Six strictly correlated electrons in a three-dimensional harmonic dot

In continuous three-dimensional space, six electrons have the angle-averaged density ρ of oscillator orbitals of unit length. By radial nodes and angular momentum, the occupations are 1 in (0, 0), 3 in (0, 1), 1 in (1, 0) and 1 in (0, 2). Pairs at distance d repel with w = 1/d. V is the least mean repulsion of any plan, a joint distribution of the 6 positions with density ρ.

Bounds on V and on integrals are rounded outwards (lower ones down, upper ones up), and percentages come from the printed numbers unless stated otherwise. The tangent's constant term is rounded down.

For a closed-form bound, project each position stereographically to a unit vector X in four dimensions, with r = 1.5 on the equator. Then 1/d = cc′/|X − X′| for c² = 3/(2.25 + r²). By its tangent in |X − X′|² near 1.55², 1/|X − X′| is at least 0.6991 + 0.2685 X·X′. The pair sums are squares of Σc and ΣcX less self-terms, and a mean square is at least the squared mean. With ∫ρc ≥ 4.932, ∫ρc² ≤ 4.187 and |∫ρcX| ≥ 0.55, this gives V ≥ ½[0.6991(4.932² − 4.187) + 0.2685(0.55² − 4.187)] ≥ 6.51.

Upper bounds. The mean number N(r) within r is 1, 2, … at r = 0.923, 1.25, 1.51, 1.78, 2.10. Cut ρ into 2400 thin shells of equal weight, deal them into 400 equally likely configurations, optimize each one's angles and rotate it at random. Placing electrons at N(r) = t, 1 + t, 2 + t, … for 0 < t < 1 gives V ≤ 6.6697, the zigzag t, 2 − t, 2 + t, 4 − t, 4 + t, … gives 6.6310, and annealing the deal gives 6.6268 (4 s).

Lower bounds. Suppose w ≥ g = u(r) + u(r′) + Σ_{l≤L} K_l(r, r′) P_l(cos θ) at all radii and mutual angles θ, where each kernel K_l is positive semidefinite. Summed over all pairs and self-pairs, its term is a sum of squared multipole moments, which average at least those of ρ (zero for l > 0). So V ≥ 5∫ρu + ½∬ρρK₀ − ½Σ∫ρK_l(r, r). A semidefinite program finds g in 18 radial splines, and interval arithmetic checks it everywhere, lowering it slightly where needed. Gaps to the best plan are relative to its repulsion:
L | unknowns | V ≥ | gap | time | g at r = r′ = 1.5
0 | 171 | 5.2501 | 21% | 4 s | 0.333
1 | 342 | 6.5208 | 1.6% | 6 s | 0.466 + 0.177 cos θ
2 | 513 | 6.6164 | 0.16% | 7 s | 0.501 + 0.229 cos θ + 0.060 P₂
3 | 684 | 6.6166 | 0.15% | 8 s | 0.501 + 0.229 cos θ + 0.060 P₂
4 | 855 | no gain | 0.15% | 11 s | 0.501 + 0.229 cos θ + 0.060 P₂
Terms of g under 0.0005 in size are left out.

So 6.6166 ≤ V ≤ 6.6268. What follows is uncertified. In the best plan, multipole fluctuations account for 28% of the unrounded gap (l = 1), 20% (l = 2) and 3% (l = 3). The rest is any other l, w − g on the plan's pairs, and discretization.

The bound's derivative approximates the Kantorovich potential v = δV/δρ; a trap −v would balance the repulsion. The last three columns are averages over the best plan, for an electron at r and for the count within r:
r | N(r) | ρ | v − v(2.6) | r² × outward force | distance to nearest neighbour | count's variance
0.5 | 0.20 | 0.36 | 1.53 | 0.15 | 1.7 | 0.16
0.75 | 0.60 | 0.29 | 1.37 | 0.42 | 1.7 | 0.24
0.97 | 1.13 | 0.23 | 1.20 | 0.76 | 1.7 | 0.11
1.1 | 1.51 | 0.21 | 1.09 | 1.00 | 1.7 | 0.25
1.3 | 2.19 | 0.17 | 0.916 | 1.47 | 1.7 | 0.22
1.4 | 2.56 | 0.15 | 0.831 | 1.68 | 1.7 | 0.32
1.6 | 3.33 | 0.12 | 0.666 | 2.08 | 1.8 | 0.67
1.7 | 3.71 | 0.10 | 0.586 | 2.26 | 1.9 | 0.59
1.9 | 4.41 | 0.071 | 0.436 | 2.61 | 1.9 | 0.49
2.1 | 4.99 | 0.045 | 0.297 | 2.93 | 2.1 | 0.50
2.3 | 5.41 | 0.026 | 0.170 | 3.20 | 2.2 | 0.24
2.6 | 5.78 | 0.0094 | 0 | 3.55 | 2.4 | 0.17

How closely the rounded series for g follow w at r = r′ = 1.5:
θ | w | L = 1 | L = 2 | L = 4
15° | 2.554 | 0.637 | 0.776 | 0.776
30° | 1.288 | 0.619 | 0.737 | 0.737
45° | 0.871 | 0.591 | 0.678 | 0.678
60° | 0.667 | 0.555 | 0.608 | 0.608
75° | 0.548 | 0.512 | 0.536 | 0.536
90° | 0.471 | 0.466 | 0.471 | 0.471
105° | 0.420 | 0.420 | 0.418 | 0.418
120° | 0.385 | 0.378 | 0.379 | 0.379
150° | 0.345 | 0.313 | 0.340 | 0.340
180° | 0.333 | 0.289 | 0.332 | 0.332

Each program's dual is a relaxed pair distribution. In any plan 6 + 2⟨Σ_{i<j} P_l(cos θ)⟩ is a mean square, but these distributions need to keep it nonnegative only for l ≤ L:
l | L = 1 | L = 2 | L = 4 | plan
1 | 0.1 | 0.2 | 0.2 | 0.2
2 | −6 | 0.3 | 0.3 | 0.1
3 | 13 | 1.3 | 1.7 | 1.8
4 | 12 | 18 | 18 | 16
5 | −0.6 | −0.6 | −0.1 | 2.4
6 | 4 | 7 | 6 | 5

Some of the plan's configurations, as radii and angles from the outermost, with their repulsion before rounding:
1.9 at 0°, 1.9 at 90°, 1.8 at 89°, 1.8 at 167°, 1.2 at 96°, 0.39 at 80°: repulsion 6.68
2.2 at 0°, 2.1 at 95°, 1.6 at 88°, 1.5 at 171°, 1.2 at 90°, 0.58 at 70°: repulsion 6.65
2.5 at 0°, 2.0 at 97°, 1.6 at 89°, 1.3 at 173°, 1.1 at 84°, 0.70 at 66°: repulsion 6.62
2.5 at 0°, 2.1 at 100°, 1.5 at 86°, 1.3 at 174°, 1.0 at 81°, 0.80 at 72°: repulsion 6.62
2.8 at 0°, 1.8 at 95°, 1.7 at 92°, 1.3 at 178°, 0.96 at 74°, 0.88 at 69°: repulsion 6.58